Quantum Max Cut on a 3-regular triangle-free graph with 10 vertices and 15 edges, with weights

On 10 qubits, hᵢⱼ = (1 − SWAPᵢⱼ)/2 projects on a singlet. Bound the top eigenvalue λ of Σ w hᵢⱼ over the 15 edges:
w = 2 on 1–2, 3–4, 5–6, 7–8, 9–10
w = 1 on 1–4, 1–9, 2–3, 2–10, 3–6, 4–5, 5–8, 6–7, 7–10, 8–9

Bounds are rounded outwards (lower ones down, upper ones up). Percentages come from the printed bounds, and the share of λ that the matching achieves is rounded down.

Any state's score bounds λ from below. A maximum cut, {1,4,6,8,10} | {2,3,5,7,9}, misses 1–4, 2–3, and scores 18/2 as a product state. Singlets on the matching 1–2, 3–4, 5–6, 7–8, 9–10 leave 1/4 on the other edges, and score 10 + 10/4 = 12.5.

From above, a star of d edges has Σh ≤ (d+1)/2, so the positive parts of 2⟨h⟩ − 1 form a fractional matching. Its dual, yᵢ + yⱼ ≥ w with y = 2 on {2,4,7} and 1 on {5,6,9,10} (0 elsewhere), gives λ ≤ (20 + 10)/2 = 15.

Squares of Hermitian operators are nonnegative, and expand by h² = h and {hᵢⱼ, hᵢₖ} = (hᵢⱼ + hᵢₖ − hⱼₖ)/2. Images are under the 20 symmetries generated by (3 10)(4 9)(5 8)(6 7), (1 2)(3 4)(5 6)(7 8)(9 10) and (1 3 5 7 9 2 4 6 8 10).
  (9 − 7h₁,₂ − 3(h₁,₄ + h₁,₉))² = 81 − 56h₁,₂ − 30(h₁,₄ + h₁,₉) − 10.5(h₂,₄ + h₂,₉) − 4.5h₄,₉, weight 1, 10 images
  (10 − 8h₁,₂ − 3(h₁,₄ + h₁,₉))² = 100 − 72h₁,₂ − 34.5(h₁,₄ + h₁,₉) − 12(h₂,₄ + h₂,₉) − 4.5h₄,₉, weight 1, 10 images
The weighted sum is ≥ 0, with constant 10×81 + 10×100 = 1810. Dropping non-edges, each coefficient of −h should reach 129w:
  1–2, 3–4, 5–6, 7–8, 9–10: 2×56 + 2×72 = 256, short by 2 each
  10 edges like 1–4: 2×30 + 2×34.5 = 129
Since h ≤ 1, λ ≤ (1810 + 10)/129 < 14.1086.

Diagonalization certifies 13.56828 ≤ λ ≤ 13.56829. Measured from the lower end, the stars are 11% off and these squares 4.0%. At level k of a hierarchy, a semidefinite program finds the best sum of squares of degree-k polynomials in Paulis or swaps:
  Pauli level 1 (5 moments): λ ≤ 18.5677, 37% off
  swap level 1 (51 moments): λ ≤ 13.6176, 0.36% off
  Pauli level 2 (51 moments, 0.1 s): λ ≤ 13.5744, 0.045% off
  swap level 1 plus products of two edges (183 moments, 0.3 s): λ ≤ 13.56830, <0.001% off

Uncertified ⟨h⟩ at swap level 1 (in brackets, the top eigenstate), for one edge of each symmetry class: 0.88 (0.90) on 1–2, 0.48 (0.46) on 1–4.

Total spin 5 scores 0. For each lower total spin S, the top eigenvalue, and its bound from swap level 1 with ⟨hS²⟩ = S(S+1)⟨h⟩ imposed:
  S = 4, irrep [9,1], dimension 10 − 1 = 9: x/2 ≈ 3.809, where x² − 13x + 41 = 0; bound 4.082
  S = 3, irrep [8,2], dimension 45 − 10 = 35: 7.235; bound 7.888
  S = 2, irrep [7,3], dimension 120 − 45 = 75: 9.950; bound 10.850
  S = 1, irrep [6,4], dimension 210 − 120 = 90: 11.960; bound 12.711
  S = 0, irrep [5,5], dimension 252 − 210 = 42: 13.568; bound 13.618
Only S = 0 has a bound reaching λ.

By the printed squares alone, the matching achieves 12.5/14.1086 ≥ 88.5% of λ.